Counting the bound states of the hyperbolic screened Coulomb potential

In the continuum in three dimensions, H = −½∇² + V(r) in atomic units, with V(r) = −0.02/sinh(0.02r). For E = 0, −0.005 and −0.02, limit the number N(ℓ) of levels below E with angular momentum ℓ, and the total Σ(2ℓ + 1)N(ℓ).

Limits and their constants are rounded outwards to the digits shown (lower ones down, upper ones up), before being turned into whole counts. The tables' limits and the percentages come from the printed numbers.

In t = ln r, N(ℓ) counts the levels of −d²/dt² − q below −λ², where λ = ℓ + ½ and q = r²(E − V)/0.5. At E = 0, q = 0.04r²/sinh(0.02r), which peaks at r ≈ 96. As q ≤ 110.47 ≤ 11.5², only ℓ ≤ 10 can count (Hardy). Each nodal interval needs its own share of ∫q₊^p dt, where q₊ = max(q, 0) (Bargmann for p = 1, otherwise Glaser–Martin–Grosse–Thirring):
∫q₊ dt ≈ 246.74, times 1/2, gives N ≤ 123.4/λ
∫q₊² dt ≈ 18031, times 3/16, gives N ≤ 3381/λ³
∫q₊⁴ dt ≈ 1.5004×10⁸, times 945/8192, gives N ≤ 17310000/λ⁷
∫√q₊ dt ≈ 37.081, times 2/π, gives N ≤ 23.61, as V is monotonic (Calogero–Cohn)
Solvable wells in t, with y ∝ r^b, give both limits. Morse's c + A(2y − y²) has ⌈(√A − √(λ² − c))/|b| − ½⌉ levels. Pöschl and Teller's c + Ay/(1 + y)² has ⌈(√(A + b²/4) − 2√(λ² − c))/b − ½⌉ levels. A negative count means none. Interval arithmetic proves:
(a) Aimed at ℓ = 7, y = √(r/96) allows q ≥ −173.29 + 280(2y − y²), so N ≥ ⌈32.966 − 2√(λ² + 173.29)⌉.
(b) Aimed at ℓ = 0, y = r/110 allows q ≥ 100(2y − y²), so N ≥ ⌈9.500 − λ⌉.
(c) Aimed at ℓ = 7, y = (r/87)^(5/2) allows q ≤ 37.03 + 328y/(1 + y)², so N ≤ ⌈6.762 − 4√(λ² − 37.03)/5⌉ for λ² > 37.03.
(d) Aimed at ℓ = 0, y = (r/70)^(5/4) allows q ≤ 0.09 + 480y/(1 + y)², so N ≤ ⌈17.035 − 8√(λ² − 0.09)/5⌉.
The table has the three integral limits that depend on λ, which are to be rounded down, and the lettered ones, which are to be rounded up. Then come the range that all the limits prove, Calogero and Cohn's included, and the true N from a validated node count.
ℓ | p=1 | p=2 | p=4 | (a) | (b) | (c) | (d) | proved | N
0 | 246.8 | 27100 | 2220000000 | 6.61 | 9.00 | none | 16.40 | 9–17 | 11
1 | 82.3 | 1010 | 1020000 | 6.46 | 8.00 | none | 14.69 | 8–15 | 10
2 | 49.4 | 217 | 28400 | 6.16 | 7.00 | none | 13.07 | 7–14 | 9
3 | 35.3 | 78.9 | 2700 | 5.72 | 6.00 | none | 11.46 | 6–12 | 8
4 | 27.5 | 37.2 | 464 | 5.14 | 5.00 | none | 9.86 | 6–10 | 7
5 | 22.5 | 20.4 | 114 | 4.43 | 4.00 | none | 8.25 | 5–9 | 6
6 | 18.99 | 12.4 | 35.4 | 3.60 | 3.00 | 4.94 | 6.65 | 4–5 | 4
7 | 16.5 | 8.02 | 12.97 | 2.66 | 2.00 | 3.26 | 5.05 | 3–4 | 3
8 | 14.6 | 5.51 | 5.40 | 1.62 | 1.00 | 2.02 | 3.45 | 2–3 | 2
9 | 12.99 | 3.95 | 2.48 | 0.49 | 0.00 | 0.93 | 1.85 | 1 | 1
10 | 11.8 | 2.93 | 1.24 | −0.72 | −1.00 | −0.08 | 0.25 | 0 | 0
The total, 421, is bracketed by 9 + 24 + 35 + 42 + 54 + 55 + 52 + 45 + 34 + 19 = 369 and 17 + 45 + 70 + 84 + 90 + 99 + 65 + 60 + 51 + 19 = 600. For ℓ ≤ 10, Bargmann alone allows 2638, and all the integrals 1215. Numerically, as λ rises from ½, N drops at λ ≈ 1.201, 2.068, 2.937, 3.810, 4.687, 5.569, 6.457, 7.351, 8.250, 9.154 and 10.062. These have Σλ ≈ 61.546 and Σλ³ ≈ 3380.6, which are 50% and 99.99% of their Lieb–Thirring limits, 123.4 and 3381.

At E = −0.005, q = 0.01r²(4/sinh(0.02r) − 1), which peaks at r ≈ 54 and vanishes at 105. As q ≤ 60.4 ≤ 8.5², only ℓ ≤ 7 can count. The integrals are about 115.39, 4609.5, 1.1475×10⁷ and 23.577, so N ≤ 57.70/λ, 864.3/λ³, 1324000/λ⁷ and 15.01.
(a) Aimed at ℓ = 5, y = r/54 allows q ≥ −10.02 + 70(2y − y²), so N ≥ ⌈7.866 − √(λ² + 10.02)⌉.
(b) Aimed at ℓ = 0, y = r/49 allows q ≥ −0.04 + 50(2y − y²), so N ≥ ⌈6.571 − √(λ² + 0.04)⌉.
(c) Aimed at ℓ = 5, y = (r/47)^(5/2) allows q ≤ 18.07 + 184y/(1 + y)², so N ≤ ⌈4.949 − 4√(λ² − 18.07)/5⌉ for λ² > 18.07.
(d) Aimed at ℓ = 0, y = r/100 allows q ≤ 100(2y − y²), so N ≤ ⌈9.500 − λ⌉.
ℓ | p=1 | p=2 | p=4 | (a) | (b) | (c) | (d) | proved | N
0 | 115.4 | 6920 | 170000000 | 4.66 | 6.03 | none | 9.00 | 7–9 | 7
1 | 38.5 | 257 | 77500 | 4.36 | 5.05 | none | 8.00 | 6–8 | 6
2 | 23.1 | 55.4 | 2170 | 3.83 | 4.06 | none | 7.00 | 5–7 | 5
3 | 16.5 | 20.2 | 206 | 3.14 | 3.06 | none | 6.00 | 4–6 | 4
4 | 12.9 | 9.49 | 35.5 | 2.36 | 2.06 | 3.77 | 5.00 | 3–4 | 3
5 | 10.5 | 5.20 | 8.70 | 1.52 | 1.06 | 2.16 | 4.00 | 2–3 | 2
6 | 8.88 | 3.15 | 2.71 | 0.63 | 0.06 | 1.02 | 3.00 | 1–2 | 1
7 | 7.70 | 2.05 | 0.992 | −0.28 | −0.94 | 0.01 | 2.00 | 0 | 0
The total, 140, is bracketed by 7 + 18 + 25 + 28 + 27 + 22 + 13 = 140 and 9 + 24 + 35 + 42 + 36 + 33 + 26 = 205.

At E = −0.02, q = 0.04r²(1/sinh(0.02r) − 1), which peaks at r ≈ 23 and vanishes at 44.1. As q ≤ 23.27 ≤ 5.5², only ℓ ≤ 4 can count. The integrals are about 45.688, 706.04, 261430 and 14.947, so N ≤ 22.85/λ, 132.4/λ³, 30160/λ⁷ and 9.52.
(a) Aimed at ℓ = 3, y = r/21 allows q ≥ −1.59 + 24(2y − y²), so N ≥ ⌈4.398 − √(λ² + 1.59)⌉.
(b) Aimed at ℓ = 0, y = r/19 allows q ≥ 19(2y − y²), so N ≥ ⌈3.858 − λ⌉.
(c) Aimed at ℓ = 3, y = r/24 allows q ≤ 0.8 + 23(2y − y²), so N ≤ ⌈4.296 − √(λ² − 0.8)⌉ for λ² > 0.8.
(d) Aimed at ℓ = 0, y = r/26 allows q ≤ 26(2y − y²), so N ≤ ⌈4.600 − λ⌉.
ℓ | p=1 | p=2 | p=4 | (a) | (b) | (c) | (d) | proved | N
0 | 45.7 | 1060 | 3870000 | 3.04 | 3.35 | none | 4.10 | 4–5 | 4
1 | 15.3 | 39.3 | 1770 | 2.43 | 2.35 | 3.10 | 3.10 | 3–4 | 3
2 | 9.14 | 8.48 | 49.5 | 1.59 | 1.35 | 1.97 | 2.10 | 2 | 2
3 | 6.53 | 3.09 | 4.69 | 0.67 | 0.35 | 0.92 | 1.10 | 1 | 1
4 | 5.08 | 1.46 | 0.81 | −0.28 | −0.65 | −0.11 | 0.10 | 0 | 0
The total, 30, is bracketed by 4 + 9 + 10 + 7 = 30 and 5 + 12 + 10 + 7 = 34.